Proving Temple's hypothesis for ¹A′, ³A′ and ³A″ in He₃⁴⁺ (triangle with sides R and 3R/2 at 60°, R = 1.25 bohr)

Two electrons move in the continuum around fixed nuclei: He(1) is a distance R from He(2) and He(3) is 3R/2 from it, at an angle of 60°, where R = 1.25. In atomic units Ĥ = h₁ + h₂ + 1/r₁₂, with h = −∇²/2 − 2/r_He(1) − 2/r_He(2) − 2/r_He(3). Energies omit the nuclear repulsion, 4/1.25 + 4/1.654 + 4/1.875 ≈ 7.752. The point group is Cs, with He(1) at (0.75, 0, 0), He(2) at (−0.12, −0.90, 0) and He(3) at (−0.64, 0.90, 0). In each of the sectors ¹A′ (totally symmetric), ³A′ and ³A″ (transforming like z), the levels are E₀ ≤ E₁ ≤ …, with each multiplet counted once. How much repulsion must a bound on E₁ keep for Temple's inequality to bound E₀?

Bounds are rounded outwards (lower ones and ρ down, upper ones up). Gaps and widths come from the printed numbers, and the gaps are rounded up.

For a normalized ψ of K symmetrized correlated Gaussians, λ = ⟨Ĥ⟩ is an upper bound and r = (Ĥ − λ)ψ is the residual. If λ < ρ ≤ E₁, then (Ĥ − E₀)(Ĥ − ρ) ≥ 0, which gives Temple's E₀ ≥ λ − ‖r‖²/(ρ − λ). Even with half its kinetic energy, h is certified to stay above −7.5. So with T the electrons' kinetic energy and any s > 0, Ĥ + c ≥ (T + s)/2 for c = 15 + s/2. Dividing the product by Ĥ + c discounts the residual's short wavelengths, and gives the weighted bound E₀ ≥ λ − μ(ρ + c)/(ρ − λ) for a certified μ ≥ 2⟨r|(T + s)⁻¹|r⟩. Both norms are rounded up far enough to cover the rounding of λ.

The states of h below −0.93 are counted by the eigenvalues above 1 of its Birman–Schwinger kernel. Expanding that in 1950 Sturmians, with a bound on the rest, shows that eigenvalue number 29 is at most 0.966, so there are only 28: 19×a′ + 9×a″. Gaussian orbitals |i⟩ approximate those, and 3×a″ + 8×a′ more, marked °, allow for correlation. Bounds on their residuals prove h ≥ Σ eᵢ|i⟩⟨i| − 0.93(1 − P), where P projects on all 39. These are the main ones used below, with their radius about the centre of charge, their mean inverse distance from each kind of centre (which shows where they sit) and their e:

orbital | √⟨r²⟩ | ⟨1/r_He(1)⟩ | ⟨1/r_He(2)⟩ | ⟨1/r_He(3)⟩ | e
1a′ | 0.971 | 1.51 | 1.33 | 0.75 | −5.238
2a′ | 1.27 | 0.69 | 0.90 | 1.82 | −4.145
3a′ | 1.20 | 1.51 | 1.34 | 0.68 | −3.859
1a″ | 1.53 | 0.75 | 0.72 | 0.62 | −2.716
5a′ | 2.1 | 0.61 | 0.60 | 0.60 | −2.126
2a″ | 2.1 | 0.53 | 0.55 | 0.62 | −1.859
8a′ | 2.6 | 0.44 | 0.49 | 0.57 | −1.731
3a″ | 2.2 | 0.56 | 0.53 | 0.46 | −1.730
9a′ | 2.7 | 0.56 | 0.51 | 0.39 | −1.659
4a″ | 3.1 | 0.42 | 0.41 | 0.37 | −1.429
8a″ | 4.0 | 0.32 | 0.32 | 0.34 | −1.054
19a′ | 4.7 | 0.32 | 0.30 | 0.25 | −0.965
26a′° | 2.8 | 0.61 | 0.69 | 1.19 | −0.231
27a′° | 2.6 | 1.30 | 1.07 | 0.48 | −0.150

Without repulsion a configuration has its bare energy, the sum of its e. A state with an electron outside P is only known to lie above −5.238 − 0.93 = −6.168, a ceiling on every bound from these orbitals. Bazley's projection restores part of the repulsion: by Cauchy–Schwarz, 1/r₁₂ is at least the operator that is (Q r₁₂ Q)⁻¹ on a set Q of configurations and 0 elsewhere, so that replacement lowers every level. A bound is set either by an eigenvalue of the matrix inside Q or by something left outside. Q starts from the lowest two configurations. Each later step adds the lowest one outside if that holds the bound down, and otherwise the one that gains most at that step. The first few give a certificate: with their bare energies D on a diagonal and a rounded matrix M ≥ Q r₁₂ Q, completing squares in D + M⁻¹ − x leaves as many negative ones as there are eigenvalues below x. That is done with the exact M⁻¹ and shown rounded, without terms under 0.0005, and rounding M and x can leave it a little below the table's row for the same configurations. The conclusions use each table's last row, and not these short certificates. Each table also shows how far below λ the two bounds on E₀ fall with that ρ, rounded up.

¹A′ has 27·28/2 (a′⊗a′) + 12·13/2 (a″⊗a″) = 456 configurations. With K = 256 (25 s), λ = −9.466070, ‖r‖² = 0.185, s = 2, c = 16 and μ = 3.34×10⁻⁵.

added to Q | its bare energy | ρ set by | ρ | ρ − λ | Temple gap | weighted gap
nothing |  | 1a′ 2a′ | −9.383 | 0.083070 | 2.23 | 0.002661
(1a′)² | −5.238 − 5.238 = −10.476 | 1a′ 2a′ | −9.383 | 0.083070 | 2.23 | 0.002661
1a′ 2a′ | −5.238 − 4.145 = −9.383 | 1a′ 3a′ | −9.097 | 0.369070 | 0.502 | 0.000625
1a′ 3a′ | −5.238 − 3.859 = −9.097 | Q's matrix | −8.658 | 0.808070 | 0.229 | 0.000304
1a′ 8a′ | −5.238 − 1.731 = −6.969 | Q's matrix | −8.649 | 0.817070 | 0.227 | 0.000301
(2a′)² | −4.145 − 4.145 = −8.290 | Q's matrix | −8.642 | 0.824070 | 0.225 | 0.000299
1a′ 26a′° | −5.238 − 0.231 = −5.469 | Q's matrix | −8.635 | 0.831070 | 0.223 | 0.000296
all 456 |  | Q's matrix | −8.563 | 0.903070 | 0.205 | 0.000276

Dropping the repulsion already gives ρ > λ. For the first three, with x = −8.66:

rows of M | rows of M⁻¹, to four decimals | diagonal of D + M⁻¹ − x
1.183  −0.170  0.098 | 0.8649  0.0980  −0.0668 | −0.9511
−0.170  1.419  −0.119 | 0.0980  0.7223  0.0697 | −0.0007
0.098  −0.119  1.095 | −0.0668  0.0697  0.9268 | 0.4898

The quadratic form is about −0.951(v₁ − 0.103v₂ + 0.070v₃)² + 0.494(v₃ + 0.127v₂)² + 0.0014v₂². Outside Q nothing is below (2a′)² at −8.290, so E₁ ≥ −8.66, against the table's −8.658.

³A′ has 27·26/2 (a′⊗a′) + 12·11/2 (a″⊗a″) = 417 configurations. With K = 256 (26 s), λ = −8.769551, ‖r‖² = 0.251, s = 2, c = 16 and μ = 2.64×10⁻⁵.

added to Q | its bare energy | ρ set by | ρ | ρ − λ | Temple gap | weighted gap
nothing |  | 1a′ 3a′ | −9.097 | −0.327449 | no bound | no bound
1a′ 2a′ | −5.238 − 4.145 = −9.383 | Q's matrix | −8.827 | −0.057449 | no bound | no bound
1a′ 3a′ | −5.238 − 3.859 = −9.097 | Q's matrix | −8.462 | 0.307551 | 0.817 | 0.000648
3a′ 5a′ | −3.859 − 2.126 = −5.985 | Q's matrix | −8.453 | 0.316551 | 0.793 | 0.000630
1a′ 9a′ | −5.238 − 1.659 = −6.897 | Q's matrix | −8.449 | 0.320551 | 0.784 | 0.000622
1a′ 27a′° | −5.238 − 0.150 = −5.388 | Q's matrix | −8.445 | 0.324551 | 0.774 | 0.000615
1a′ 19a′ | −5.238 − 0.965 = −6.203 | Q's matrix | −8.443 | 0.326551 | 0.769 | 0.000611
all 417 |  | Q's matrix | −8.404 | 0.365551 | 0.687 | 0.000549

In this order it takes two configurations to lift ρ above λ. For the first three, with x = −8.454:

rows of M | rows of M⁻¹, to four decimals | diagonal of D + M⁻¹ − x
1.800  −0.051  −0.046 | 0.5565  0.0200  0.0132 | −0.3725
−0.051  1.578  −0.240 | 0.0200  0.6446  0.0676 | 0.0016
−0.046  −0.240  2.301 | 0.0132  0.0676  0.4419 | 2.9109

The quadratic form is about 2.911(v₃ + 0.005v₁ + 0.023v₂)² − 0.373(v₁ − 0.053v₂)² + 0.0011v₂². Outside Q nothing is below 2a′ 3a′ at −8.004, so E₁ ≥ −8.454, against the table's −8.453.

³A″ has 27·12 (a′⊗a″) = 324 configurations. With K = 256 (36 s), λ = −7.322050, ‖r‖² = 0.154, s = 5, c = 17.5 and μ = 5.15×10⁻⁵.

added to Q | its bare energy | ρ set by | ρ | ρ − λ | Temple gap | weighted gap
nothing |  | 1a′ 2a″ | −7.097 | 0.225050 | 0.685 | 0.002381
1a′ 1a″ | −5.238 − 2.716 = −7.954 | 1a′ 2a″ | −7.097 | 0.225050 | 0.685 | 0.002381
1a′ 2a″ | −5.238 − 1.859 = −7.097 | 1a′ 3a″ | −6.968 | 0.354050 | 0.435 | 0.001532
1a′ 3a″ | −5.238 − 1.730 = −6.968 | 2a′ 1a″ | −6.861 | 0.461050 | 0.335 | 0.001189
2a′ 1a″ | −4.145 − 2.716 = −6.861 | 1a′ 4a″ | −6.667 | 0.655050 | 0.236 | 0.000852
1a′ 4a″ | −5.238 − 1.429 = −6.667 | Q's matrix | −6.643 | 0.679050 | 0.227 | 0.000824
1a′ 8a″ | −5.238 − 1.054 = −6.292 | Q's matrix | −6.635 | 0.687050 | 0.225 | 0.000815
all 324 |  | Q's matrix | −6.613 | 0.709050 | 0.218 | 0.000791

Dropping the repulsion already gives ρ > λ. For the first three, with x = −6.642:

rows of M | rows of M⁻¹, to four decimals | diagonal of D + M⁻¹ − x
1.767  −0.122  −0.045 | 0.5684  0.0313  0.0111 | −0.7436
−0.122  2.209  0.017 | 0.0313  0.4544  −0.0028 | −0.0006
−0.045  0.017  2.251 | 0.0111  −0.0028  0.4445 | 0.1185

The quadratic form is about −0.744(v₁ − 0.042v₂ − 0.015v₃)² + 0.119(v₃ − 0.020v₂)² + 0.0007v₂². Outside Q nothing is below 2a′ 1a″ at −6.861, so E₁ ≥ −6.861.

Below, E₀ is enclosed by λ and the smallest gap. Separate Ritz calculations bound E₁ from above. The width of E₀'s enclosure is given relative to the ionization energy (the ion's ground energy, from a separate trial function, less this level's upper bound: −5.234 + 9.466 = 4.232 for ¹A′, −5.234 + 8.769 = 3.535 for ³A′, −5.234 + 7.322 = 2.088 for ³A″).

sector | leading configurations of E₀ → E₁ (uncertified) | E₀ | width | E₁ | E₁ − E₀
¹A′ | (1a′)² (95%) → 1a′ 2a′ (91%) | [−9.466346, −9.466070] | 0.0065% | [−8.563, −8.521] | [0.903, 0.946]
³A′ | 1a′ 2a′ (99%) → 1a′ 3a′ (99%) | [−8.770100, −8.769551] | 0.016% | [−8.404, −8.385] | [0.365, 0.386]
³A″ | 1a′ 1a″ (98%) → 1a′ 2a″ (95%) | [−7.322841, −7.322050] | 0.038% | [−6.613, −6.591] | [0.709, 0.732]

The second Ritz value of ψ's Gaussians, −8.376 in ³A′ and −6.562 in ³A″, is above E₁ and would be a false ρ. The lowest triplet is ³A′, as the same methods give ³A″ ≥ −7.322841.